Quantum bond vibrations in a C₂₄H₁₄ skeleton with six six-membered rings

In a Su–Schrieffer–Heeger model without Coulomb terms, 24 π electrons in all, each of spin ½, move on 24 carbon atoms, bonded along 1–2–3–4–5–6–1, 2–16–15–14–13–3, 4–10–11–12–13, 5–7–8–9–10, 11–20–19–18–17–12, 18–24–23–22–21–19. The one-electron matrix h has −t on each of the 29 bonds, and each t is the coordinate of its own untruncated oscillator, with the potential (t − 1)²/κ and the quantum ω. In units of an unstrained bond's hopping, κ = 0.5 and ω = 0.1. Enclose the ground energy E, counted from the free oscillators' zero-point energy.

Bounds are rounded outwards (lower ones down, upper ones up), and both terms of a bond's energy are rounded so as to lower it. The tables' gaps come from the printed numbers.

At t = 1, det(x + h) = (x − 1)(x + 1)(x² − 2)²(x⁹ − 4x⁸ − 4x⁷ + 28x⁶ − 3x⁵ − 58x⁴ + 12x³ + 44x² − 3x − 8)(x⁹ + 4x⁸ − 4x⁷ − 28x⁶ − 3x⁵ + 58x⁴ + 12x³ − 44x² − 3x + 8). The occupied Hückel levels are −2.609, −2.283, −2.016, −1.879, −1.414, −1.414, −1.303, −1.166, −1.000, −0.899, −0.513, −0.505, which before rounding give −34.006. A Lewis structure that doubles 1–6, 2–16, 3–13, 4–10, 5–7, 8–9, 11–20, 12–17, 14–15, 18–24, 19–21, 22–23, at t = 1.5, gives E ≤ −12·2.5 = −30.

At any geometry the electrons' energy is at least −tr|X|, with X = h − μ, and tr|X| ≤ tr(A + XA⁻¹X)/2 for every matrix A > 0. That is quadratic in the t's, so H lies above a set of softened harmonic oscillators. For μ = 0 and a diagonal A, each atom adds −A/2. A bond gains −ct², with c the mean of 1/A on its two atoms, and its ground energy is −c/(1 − κc) + (ω/2)(√(1 − κc) − 1).
A = 2.1, as in McClelland's bound, gives E ≥ −24·1.05 − 29(0.625 + 0.0064) = −43.5106. Better, take A = 1.9 on the 14 atoms with two bonds and 2.3 on the ten atoms with three bonds:
eight bonds of type 2–2: c = 10/19, 1 − κc = 14/19, energy −0.7143 − 0.0071
twelve bonds of type 2–3: c = 210/437, 1 − κc = 332/437, energy −0.6326 − 0.0065
nine bonds of type 3–3: c = 10/23, 1 − κc = 18/23, energy −0.5556 − 0.0058
So E ≥ −(14·1.9 + 10·2.3)/2 − 8·0.7214 − 12·0.6391 − 9·0.5614 = −43.293.

From above, relaxing the bonds to t = 1 + κp, with p the bond order, moves the levels to −3.32, −2.95, −2.62, −2.42, −1.88, −1.83, −1.70, −1.51, −1.29, −1.16, −0.72, −0.71, at an elastic cost of 5.124. From the unrounded levels, that determinant gives E ≤ −39.114, and mixing in states with one phonon and one electron–hole pair gives E ≤ −39.184 (60 ms). The unrounded levels' HOMO–LUMO gap goes from 1.011 to 1.424. The tables give upper minus lower bound relative to the upper bound's gain over Hückel, here 5.178. The choice A = |X|, with μ at the Fermi level, makes the inequality exact at one geometry. At the relaxed one its diagonal is 1.71, 2.05, 2.00, 2.00, 2.05, 1.71, 1.69, 1.78, 1.70, 2.01, 2.01, 2.01, 2.01, 1.70, 1.78, 1.69, 1.64, 2.06, 2.06, 1.64, 1.70, 1.76, 1.76, 1.70. The first two rows are worked above, and each later bound is a separate certificate with a full matrix A.
A | E ≥ | gap
a number | −43.5106 | 84%
by number of bonds | −43.293 | 79%
|X| with every t ≈ 1.29 | −39.441 | 5.0%
|X| at the relaxed geometry | −39.384 | 3.9%
optimized (10 ms) | −39.382 | 3.8%

At the relaxed geometry the comparison potential touches the true one and is convex, so for classical nuclei that geometry is the global minimum (to 10⁻⁶ in energy). The optimized A leaves frequencies of 0.75 to 0.89 times ω. Against the determinant it loses 0.268, 0.77% of that in the potential's minimum and 99.23% in zero-point energy, while the phonon admixture gains 0.070. Uncertified:
bonds | Hückel p | relaxed t | mean t in the lower bound
1–2, 3–4, 5–6 | 0.51 | 1.24 | 1.24
1–6 | 0.77 | 1.40 | 1.40
2–3, 4–5 | 0.53 | 1.28 | 1.27
2–16, 5–7 | 0.58 | 1.29 | 1.29
3–13, 4–10 | 0.54 | 1.27 | 1.27
7–8, 15–16 | 0.69 | 1.35 | 1.34
8–9, 14–15 | 0.65 | 1.32 | 1.32
9–10, 13–14 | 0.63 | 1.32 | 1.32
10–11, 12–13 | 0.42 | 1.19 | 1.20
11–12 | 0.51 | 1.25 | 1.25
11–20, 12–17 | 0.66 | 1.34 | 1.34
17–18, 19–20 | 0.57 | 1.28 | 1.28
18–19 | 0.50 | 1.26 | 1.26
18–24, 19–21 | 0.55 | 1.27 | 1.27
21–22, 23–24 | 0.73 | 1.37 | 1.37
22–23 | 0.60 | 1.29 | 1.29

one change | range of relaxed t | E ≥, relaxed A | E ≥, optimized A | E ≤ | gap
ω = 0.03 | as above | −39.196 | −39.195 | −39.136 | 1.2%
ω = 0.3 | as above | −39.922 | −39.904 | −39.305 | 11%
ω = 0.5 | as above | −40.461 | −40.413 | −39.407 | 19%
ω = 1 | as above | −41.807 | −41.633 | −39.609 | 36%
κ = 0.1 | 1.04 to 1.08 | −35.087 | −35.087 | −35.042 | 4.3%
κ = 0.2 | 1.08 to 1.16 | −36.165 | −36.165 | −36.078 | 4.2%
κ = 0.3 | 1.12 to 1.24 | −37.240 | −37.239 | −37.114 | 4.0%
κ = 1.2 | 1.41 to 2.00 | −46.854 | −46.847 | −46.445 | 3.2%
κ = 1.5 | 1.49 to 2.28 | −50.052 | −50.043 | −49.568 | 3.1%